Bounds on the pair-binding energy of an octagonal bipyramid in the attractive Hubbard model

The 10 sites have one orbital each, and the 24 bonds are 1–2–…–9, 1–8, 1–9, 1–10, 2–9, 2–10, 3–9, 3–10, 4–9, 4–10, 5–9, 5–10, 6–9, 6–10, 7–9, 7–10 and 8–10. The Hamiltonian is H = −t Σ hᵢⱼ + U Σ nᵢ↑nᵢ↓, where hᵢⱼ = Σσ (c†ᵢσ cⱼσ + h.c.) hops along a bond. Here t = 1 and U = −3, so energies are in units of t.

E(N) is the lowest energy of this finite lattice model with N electrons and any spin. We bound Δ = E(10) + E(8) − 2E(9).

Bounds are rounded outwards (lower ones down, upper ones up). Differences and percentages come from the printed numbers.

The one-electron levels are −5.1231, −1.4142 (twice), 0 (three times), 1.4142 (twice), 2 and 3.1231, so nine free electrons leave an open shell, with three in the three orbitals at 0.

energy | N = 8 | N = 9 | N = 10 | second difference
free electrons | −15.9030 | −15.9030 | −15.9030 | 0.0000
least interaction energy | −12 | −12 | −15 | −3
best determinant found (upper bounds) | −21.935 | −22.622 | −24.539 | −1.230
Lanczos vector (upper bounds) | −22.664 | −23.460 | −25.397 | −1.141

The Lanczos vectors have spins 0, 1/2 and 0. To prove Δ < 0, a lower bound on E(9) must exceed the mean of its neighbours' upper bounds, −24.0305. For each N we minimize ⟨H⟩ over moments for which ⟨A†B⟩ is a positive semidefinite matrix and ⟨A†(Σnᵢ − N)⟩ = 0, averaging over the 32 permutations of the sites that preserve H, and verify the dual solution in interval arithmetic. For N = 9 every multiplet has a member with total Sᶻ = ½, so that is fixed too. Rung 0 draws A and B from 1, cᵢσ, nᵢ, nᵢ↑nᵢ↓, cᵢ↑cᵢ↓ and the spins Sᵢ, and each later rung adds a family, all together with adjoints, spin-rotated images and i ↔ j.

rung | added | most moments | seconds | E(8) ≥ | E(9) ≥ | E(10) ≥ | Δ ≥ | Δ ≤
0 | – | 69 | 0.1 | −27.904 | −27.904 | −30.904 | −11.888 | 7.747
1 | nᵢ↓cᵢ↑ on the 10 sites | 95 | 0.2 | −23.705 | −24.878 | −26.587 | −3.372 | 1.695
2 | c†ⱼ↓cᵢ↑cᵢ↓ on the 24 bonds | 261 | 0.6 | −23.675 | −24.803 | −26.513 | −3.268 | 1.545
3 | nᵢcⱼ↑ on the 24 bonds | 503 | 2.2 | −23.047 | −24.183 | −25.863 | −1.990 | 0.305
4 | c†ᵢσ cⱼσ′ and cᵢσ cⱼσ′ on the 24 bonds | 683 | 3.4 | −23.018 | −24.131 | −25.817 | −1.915 | 0.201
5 | c†ₖ↓cᵢ↑cᵢ↓ on the 21 pairs i, k two bonds apart | 1017 | 7.2 | −22.908 | −23.954 | −25.703 | −1.691 | −0.153
6 | nᵢcₖ↑ on the 21 pairs i, k two bonds apart | 1190 | 12 | −22.822 | −23.743 | −25.571 | −1.473 | −0.575
7 | Sᶻᵢcⱼ↑ + S⁻ᵢcⱼ↓ on the 24 bonds | 1703 | 25 | −22.801 | −23.720 | −25.553 | −1.434 | −0.621

Rung 5 is the first to prove Δ < 0, so no chemical potential makes N = 9 the ground state. Moving one electron between two separate copies that hold 9 each lowers their total energy by 0.621 to 1.434. The last brackets on the three energies are 0.137, 0.260 and 0.156 wide, which makes that on Δ 0.813 wide, or 71% of the trial states' |Δ|.

Rung 7 gives these bounds when it is told less about the sector. With only the mean number fixed, it admits an equal mixture of 8 and 10 electrons, so no list of operators could prove Δ < 0.

rung 7 with | E(8) ≥ | E(9) ≥ | E(10) ≥ | Δ ≥ | Δ ≤
no condition on Sᶻ | −22.801 | −24.197 | −25.553 | −1.434 | 0.333
only ⟨Σnᵢ⟩ = N | −22.801 | −24.198 | −25.554 | −1.435 | 0.335

These are some of the last rung's uncertified moments, with the symmetry-averaged trial states' in brackets.

moment | N = 8 | N = 9 | N = 10
⟨n₁⟩ | 0.898 (0.908) | 0.951 (1.019) | 0.965 (0.946)
⟨n₉⟩ | 0.406 (0.366) | 0.696 (0.422) | 1.139 (1.215)
Σ⟨nᵢ↑nᵢ↓⟩ | 2.660 (2.632) | 2.970 (2.856) | 3.616 (3.578)

Around other electron numbers, rung 7 gives:

N | E(N) ≥ | E(N) ≤ | Δ ≥ | trial Δ | Δ ≤
5 | −17.046 | −16.912 | – | – | –
6 | −19.659 | −19.597 | 1.354 | 1.672 | 1.796
7 | −20.794 | −20.610 | −1.240 | −1.041 | −0.673
8 | −22.801 | −22.664 | 0.814 | 1.258 | 1.532
9 | −23.720 | −23.460 | −1.434 | −1.141 | −0.621
10 | −25.553 | −25.397 | 0.700 | 1.177 | 1.489
11 | −26.374 | −26.157 | −1.291 | −1.060 | −0.626
12 | −28.052 | −27.977 | 1.269 | 1.656 | 1.806
13 | −28.311 | −28.141 | – | – | –